Lower bounds from spin-reflection positivity for a C₁₂H₁₀ non-Kekulé diradical with two squares in the Pariser–Parr–Pople model

The molecule is C₁₂H₁₀, with the SMILES [CH2]C(=C)C1=CC(C2=CC=C2[CH2])=C1. Its 12 carbons, numbered in that order, have one π orbital each, and the 13 bonds are 1–2–3, 4–5–…–11, 2–4, 4–12, 6–12 and 7–10. The Hamiltonian is H = −t Σ hᵢⱼ + U Σ nᵢ↑nᵢ↓ + Σ Vᵢⱼ(nᵢ − 1)(nⱼ − 1), where hᵢⱼ = Σσ (c†ᵢσ cⱼσ + h.c.) hops along a bond. Here t = 2.4 eV and U = 8 eV. The geometry is idealized as flat, with bonds of 1.4 Å, regular rings, radial bonds from the rings and 120° angles in the chains; 1–2–4–5 and 5–6–7–10 are trans. The last sum has each pair of atoms once. At r Å apart, Vᵢⱼ is the screened form U/(2√(1 + 0.6117r²)) rounded to 0.01 eV, which at the shortest distances gives 2.70 eV at 1.40 Å, 2.17 eV at 1.98 Å and 1.87 eV at 2.42 Å.

E(M) is the lowest energy of this finite lattice model with 12 π electrons and Sᶻ = M, that is, with total spin at least M. We certify these energies and the spin gap.

Bounds are rounded outwards (lower ones down, upper ones up), unless marked ≈. Differences and percentages come from the printed numbers.

Atoms 1, 3, 4, 6, 8 and 10 form one sublattice, against six in the other, and we start from half the difference, M = 0. Exchange particles and holes for the down spins, with a sign on one sublattice. A state becomes a 924×924 matrix W, indexed by the occupations a of six up electrons and b of six down holes. H acts as L(W) = TW + WT + D∘W, where T is the spinless hopping, ∘ multiplies entries, and D(a, b) = ½Σᵢⱼ Vᵢⱼ(aᵢ − bᵢ)(aⱼ − bⱼ) with Vᵢᵢ = 8 eV. Moving one electron from atom 1 to 2 costs D = 8 − 2.7 = 5.3 eV. The matrix V has no eigenvalue below 4.56 eV, so the cross term −a·Vb is minus a Gram matrix.

Replacing a Hermitian W by |W| can't raise that term and changes no other, so some lowest state has W₀ ⪰ 0 (Lieb). If W ≻ 0 and L(W) ⪰ eW, then E(0) tr(W₀W) = tr(W₀L(W)) ≥ e tr(W₀W). This matrix form of Barta's bound needs only 924×924 factorizations for 853,776 amplitudes. The Hückel levels are ±5.874, ±4.981, ±3.459, ±1.634, ±0.963 and 0 (twice) eV. W = 1 has L(W) = 2T, so the lowest six give e ≈ 2×(−16.911) = −33.822 eV. The best determinant found gives −20.00649 eV and a converged Lanczos vector −21.73639 eV. Errors below are measured from the latter, as shares of the correlation energy between the two, 1.72990 eV.

The matrix exp(−βT) is a projected spin-density-wave state, and multiplying its entries by exp(−gD), a Jastrow factor, keeps it positive (β and g are in 1/eV). With tr W² = 1 and δ = 10⁻⁷ added to the diagonal, the largest e and the Rayleigh quotient bracket E(0) (a dash is below −100):

β | g = 0 | g = 0.02 | g = 0.05 | g = 0.07 | g = 0.1
0.2 | [−24.5, −18.6] | [−24.7, −18.0] | [−25.5, −16.8] | [−26.0, −15.9] | [−26.8, −14.4]
0.4 | [–, −20.3] | [−61, −20.6] | [−23.2, −20.6] | [−23.3, −20.3] | [−24.1, −19.4]
0.5 | [–, −20.1] | [−88, −20.7] | [−26.2, −21.08] | [−22.9, −20.97] | [−23.5, −20.3]
1 | [–, −19.1] | [–, −20.1] | [−52, −21.08] | [−37, −21.36] | [−30.3, −21.26]
2 | [–, −18.6] | [–, −19.7] | [−73, −20.78] | [−59, −21.16] | [−47, −21.23]
5 | [–, −18.5] | [–, −19.5] | [–, −20.6] | [–, −21.04] | [–, −21.14]

The best lower bound here, at β = 0.5 and g = 0.07, errs by 67%, and the best upper bound, at β = 1 and g = 0.07, by 22%. The latter state's own lower bound is worse than that of W = 1. Lanczos vectors grown from W = 1 needn't be positive, so δ is tuned for their lower bounds.

steps | least eigenvalue of W | δ | E(0) ≥ | error | E(0) ≤ | error
4 | −0.02 | 0.03 | −25.91 | 241% | −18.406 | 193%
8 | −0.005 | 0.03 | −23.67 | 112% | −21.178 | 32%
12 | −0.007 | 0.03 | −27.05 | 307% | −21.617 | 6.9%
16 | −0.002 | 0.03 | −28.10 | 368% | −21.717 | 1.1%
24 | −10⁻⁴ | 0.001 | −25.22 | 201% | −21.73597 | 0.024%
32 | −3×10⁻⁵ | 3×10⁻⁴ | −22.34 | 35% | −21.73638 | 0.00058%

After 101 Lanczos steps, W's eigenvalues begin 0.594, 0.592, 0.196, 0.195 and 0.166, and six of the 924 are below 10⁻⁷. With δ = 10⁻⁹ it proves −21.73640 ≤ E(0) ≤ −21.73639 eV, in 16 s. Other sectors go the same way.

M | size of W | free electrons | E(M) ≥ | E(M) ≤ | E(M) − E(M − 1)
0 | 924 | −33.822 | −21.7364 | −21.7363 | –
1 | 792 | −33.822 | −21.6362 | −21.6360 | [0.1001, 0.1004]
2 | 495 | −31.896 | −20.5178 | −20.5177 | [1.1182, 1.1185]
3 | 220 | −28.628 | −18.5556 | −18.5555 | [1.9621, 1.9623]
4 | 66 | −21.710 | −14.0076 | −14.0075 | [4.5479, 4.5481]
5 | 12 | −11.748 | −7.4241 | −7.4240 | [6.5834, 6.5836]
6 | 1 | 0.000 | 0.0000 | 0.0000 | [7.4240, 7.4241]

So the ground state is a singlet, and the lowest state of higher spin is 0.1001 to 0.1004 eV above it, against 0.000 eV for free electrons.